A Delsarte–Yudin test of an eigenspace embedding of the affine polar graph VO⁺(4, 3) as a ground state of 1/(r² + 1)² on S³¹

N = 81 classical particles lie on the unit sphere in ℝ³², and r is the chord between two. The energy E sums 1/(r² + 1)² over all 3240 pairs, and E₀ is its minimum. The candidate is the vertices of the affine polar graph VO⁺(4, 3), which is distance-regular with intersection array {32, 18; 1, 12}, projected on the eigenspace 5 of its adjacency matrix and normalized.

Bounds are rounded outwards (lower ones down, upper ones up). Unlike other decimals, differences from a bound (also as percentages) use its printed value.

A vertex has 32, 48 others at graph distances 1, 2. The eigenvalue equation for the inner products t_i at distance i reads 32t₁ = 5, 1 + 13t₁ + 18t₂ = 5t₁, so they are 5/32, −1/8. Their squares sum to 81/32 over all vertices, which confirms the dimension 81/(81/32) = 32.

With t = x·y = 1 − r²/2, a pair has f(t) = 1/(3 − 2t)². The zonal polynomials of S³¹ are P₁ = t, P₂ = (32t² − 1)/31, P₃ = (34t³ − 3t)/31, P₄ = (408t⁴ − 68t² + 1)/341, … Decimals are calculated from unrounded values, and then rounded.
t | partners n | f | P₂ | P₃ | P₄
−1/8 | 48 | 16/169 | −1/62 | 79/7936 | 19/174592
5/32 | 32 | 256/1849 | −7/992 | −5555/507904 | −1763/1441792
So E/N = ½ Σ n f = 1402240/312481. The candidate's structure factors S_k = 1 + Σ n P_k are S₁ = 0, S₂ = 0, S₃ = 17901/15872, S₄ = 0.96609, so it's a 2-design. Any configuration's S_k are sums of squares, and for h = Σ c_k P_k,
2E/N = 81c₀ − h(1) + Σ n (f − h) + Σ_(k≥1) c_k S_k.
A bound needs h ≤ f and c₁, c₂, … ≥ 0.

Interpolating f at its own −1/8, −1/8, 5/32, 5/32 gives Newton coefficients 16/169, 256/2197, 0.139146, 0.14257, and h = 0.115832 + 0.160547 P₁ + 0.147746 P₂ + 0.12999 P₃. It proves E₀/N ≥ 4.4141, and misses the candidate by (c₃S₃)/2 ≈ 0.0733.

In an ideal 3-design, the 80 partners would have Σt = −1, Σt² = 49/32, Σt³ = −1. Gauss quadrature puts them at the roots of 1536t² + 992t − 17, that is at −0.6625, 0.0167, with weights 3.44, 76.56. Let h touch f nearby. The divided differences of f at −2/3, −2/3, 0, 0 are
order 0: 9/169, 9/169, 1/9, 1/9
order 1: 108/2197, 44/507, 4/27
order 2: 124/2197, 140/1521
order 3: 352/6591
Newton's products expand as
t + 2/3 = 2/3 + P₁
(t + 2/3)² = 137/288 + (4/3) P₁ + (31/32) P₂
(t + 2/3)²t = 1/24 + (163/306) P₁ + (31/24) P₂ + (31/34) P₃
So h = 2023/17576 + 0.15286 P₁ + (19561/158184) P₂ + (5456/112047) P₃. The slack f − h = (4/6591)(t + 2/3)²t²(171 − 88t)/(3/2 − t)² is nonnegative on [−1, 1). Hence E₀/N ≥ (81c₀ − h(1))/2 = (81 × 2023/17576 − 26119/59319)/2, and
4.4413 ≤ E₀/N ≤ 4.4875.

These bounds differ by 0.0462, which is 30% of the 0.155 saved over random positions. Of the slack, 10.0% comes from t = −1/8, 30.4% from t = 5/32 and 59.6% from S₃. The candidate is not a ground state: numerical descent reaches a verified E/N ≤ 4.4483, which is below the candidate's E/N by 0.0391, or 85% of the gap. So 4.4413 ≤ E₀/N ≤ 4.4483.

Lower degrees give 4.37 (degree 1, contacts at −0.013) and 4.429 (degree 2, contacts at −1, 0.007).